The saturation field of the Hubbard model on a two-dimensional net with four-rings, 10-rings and five sites per cell

Spin-½ electrons move on an infinite two-dimensional lattice with sites A, B, C, D and E in each cell. Each cell's bonds, with the far end's cell offset in brackets, are of three types:
  α: A–C, A–D, B–C, B–D
  β: B–E, E–A(1,0)
  γ: C–D(0,1)
Coordination numbers are 3 for A, B, C and D, and 2 for E.

  H = −Σ_bonds t T_ij + Σ_sites U d_i,

with T_ij = Σ_σ (c†_iσ c_jσ + h.c.), n_i = n_i↑ + n_i↓ and d_i = n_i↑ n_i↓. Here t = 1 and U = 12. There is n = 1 electron per site. A field adds −ω times the total Sᶻ. What is the least ω = ω_c at which the state with all spins up is a ground state?

Bounds are rounded outwards (lower ones down, upper ones up), and Lanczos's values of Δ up. Percentages come from the printed bounds.

A lower bound on ω_c. The polarized state cannot hop, and is an eigenstate of H with energy 0 per site. If one flipped spin changes H by Δ, a dilute gas of them wins for ω < −Δ. Apply −2 S⁻_A − 2 S⁻_B + 2 S⁻_C + 2 S⁻_D + S⁻_E, summed over the cells R with phase exp(ik·R) at k = (0, π). Lanczos's recursion from this state has the diagonal elements 0, 12, 51000/4259, ≈11.552, ≈7.1680 and squared couplings 196/17, 8518/833, ≈7.1832, ≈12.010. Numbers marked ≈ are rounded from exact fractions, which the later steps use. Two vectors give Δ = 6 − √(36 + 196/17) ≤ −0.8941, and further ones −0.9483, −0.9510 and −0.9514.
A larger basis has every configuration, up to translation, that H reaches in a few steps from a flip within one site. With 121 of them, the lowest Δ is about −0.828 at k = (0, 0), −0.906 at (0, π/2), −0.953 at (0, π), −0.907 at (2π/3, 2π/3), −0.763 at (π, 0), −0.868 at (π, π/2) and −0.920 at (π, π). At k = (0, π) the proved bounds are:
steps | configurations | ω_c is at least
1 | 19 | 0.8961
2 | 41 | 0.9504
3 | 73 | 0.9527
4 | 121 | 0.9528
Going on to 775 configurations adds nothing at this precision.
The flip can also fall apart. A hole at k = (0, π) changes H by at most −2.8557, and a distant down electron at k = (0, 0) by at most 9.1443, which together prove nothing.

An upper bound. Spread the terms of one cell of H − ωSᶻ − μ Σ n_i over equivalent places in a cluster operator h, or in several (I, II, …). The whole is then a positive sum of symmetric copies of these, so if all spins up is lowest in each, it is an exact ground state. The table has the least ω for which this was proved, with each type of term's total shared equally and with the shares optimized. In equal sharing, each of several clusters counts once for every symmetric copy that it has per cell. The equivalent sites are A ~ B and C ~ D. Sites are named by position, so B10 is site B of cell (1,0).
row | sites | bonds | equal weights | optimized | excess over 0.9528 | seconds
(a) | A00 C00; B00 E00; C00 D01 | 1α; 1β; 1γ | 2.486 | 2.247 | 136% | 0.1
(b) | B00 C00 E00; A00 C00 D01 | 1α 1β; 1α 1γ | 2.200 | 1.621 | 70% | 0.3
(c) | B00 C00 E00 D01 | 1α 1β 1γ | 2.465 | 1.535 | 61% | 0.1
(d) | A00 B00 C00 E00 D01 | 2α 1β 1γ | 2.150 | 1.252 | 31% | 0.3
(e) | A00 B00 C00 D00 E00 D01 | 4α 1β 1γ | 1.585 | 1.081 | 13% | 1
(f) | E01 C10 A11 B11 C11 D11 E11 | 4α 2β 1γ | 1.337 | 1.047 | 9.9% | 3

Row (a), with sites numbered from 1 as listed, has bonds α 12 in I, β 12 in II and γ 12 in III. At ω = 2.25 and μ = 4.974, take
  h on I = −4 T_12 + 21.936 d_1 + 14.813 d_2 − 9.942 n_1 − 6.382 n_2 − 3 Sᶻ_1 − 3 Sᶻ_2.
  h on II = −2 T_12 + 2.064 d_1 + 12 d_2 − 0.006 n_1 − 4.974 n_2 − 1.5 Sᶻ_1 − 2.25 Sᶻ_2.
  h on III = −T_12 + 9.187(d_1 + d_2)/2 − 3.566(n_1 + n_2)/2 − 1.5(Sᶻ_1 + Sᶻ_2)/2.
All spins up has −19.324, −6.855 and −4.316. With Sᶻ lower by ½, 1, 3/2, … the lowest levels exceed that by about 5.28, 0.005, 8.28, 6.00 on I; 0.09, 0.003, 2.26, 3.75 on II; 1.16, 0.001, 1.91, 1.50 on III. So ω_c ≤ 2.25. The table's 2.247 has a separate certificate, not shown, with less rounded coefficients.

Row (b) has bonds α 12, β 13 in I and α 12, γ 23 in II. At ω = 1.63 and μ = 6, take
  h on I = −1.436 T_12 − 2 T_13 + 17.772 d_1 − 0.453 d_2 + 12 d_3 − 8.886 n_1 + 0.226 n_2 − 6 n_3 − 1.666 Sᶻ_1 − 0.911 Sᶻ_2 − 1.63 Sᶻ_3.
  h on II = −2.564 T_12 − T_23 + 6.228 d_1 + 24.655 d_2 − 0.202 d_3 − 3.114 n_1 − 12.327 n_2 + 0.101 n_3 − 1.594 Sᶻ_1 − 1.968 Sᶻ_2 − 0.381 Sᶻ_3.
All spins up has −16.7635 and −17.3115. The levels exceed that by about 0.003, 0.008, 0.62, 1.18, 3.28, 4.21 on I; 0.003, 0.007, 0.19, 0.46, 3.54, 3.94 on II. So ω_c ≤ 1.63. The table's 1.621 has a separate certificate.

Row (d) has bonds α 13 23, β 24, γ 35. At ω = 1.26 and μ = 6, take
  h = −1.444 T_13 − 2.556 T_23 − 2 T_24 − T_35 + 3.82 d_1 + 20.18 d_2 + 24.201 d_3 − 0.201 d_5 + 12 d_4 − 1.91 n_1 − 10.09 n_2 − 12.101 n_3 + 0.101 n_5 − 6 n_4 − 0.622 Sᶻ_1 − 1.898 Sᶻ_2 − 2.137 Sᶻ_3 − 0.383 Sᶻ_5 − 1.26 Sᶻ_4.
All spins up has −33.15. The levels exceed that by about 0.004, 0.009, 0.11, 0.32, 0.53, 0.74, 2.32, 2.62, 5.90, 6.30. So ω_c ≤ 1.26. The table's 1.252 has a separate certificate.

Row (e) has bonds α 13 14 23 24, β 25, γ 36. At ω = 1.09 and μ = 6, take
  h = −0.949 T_13 − 0.018 T_14 − 2.088 T_23 − 0.945 T_24 − 2 T_25 − T_36 + 1.3 d_1 + 22.7 d_2 + 22.95 d_3 − 0.187 d_4 + 1.237 d_6 + 12 d_5 − 0.65 n_1 − 11.35 n_2 − 11.475 n_3 + 0.093 n_4 − 0.618 n_6 − 6 n_5 − 0.335 Sᶻ_1 − 1.845 Sᶻ_2 − 1.462 Sᶻ_3 − 0.355 Sᶻ_4 − 0.363 Sᶻ_6 − 1.09 Sᶻ_5.
All spins up has −32.725. The levels exceed that by about 0.003, 0.007, 0.06, 0.17, 0.30, 0.42, 0.65, 0.88, 2.14, 2.36, 5.08, 5.45. So ω_c ≤ 1.09. The table's 1.081 has a separate certificate.

Row (f) is best, and equal weights reach only 1.337. Result: 0.9528 ≤ ω_c ≤ 1.047. So no larger complex can lie more than 0.0942 per flip below the best of the trial states. The upper bound comes from row (f), by a separate certificate that is not shown.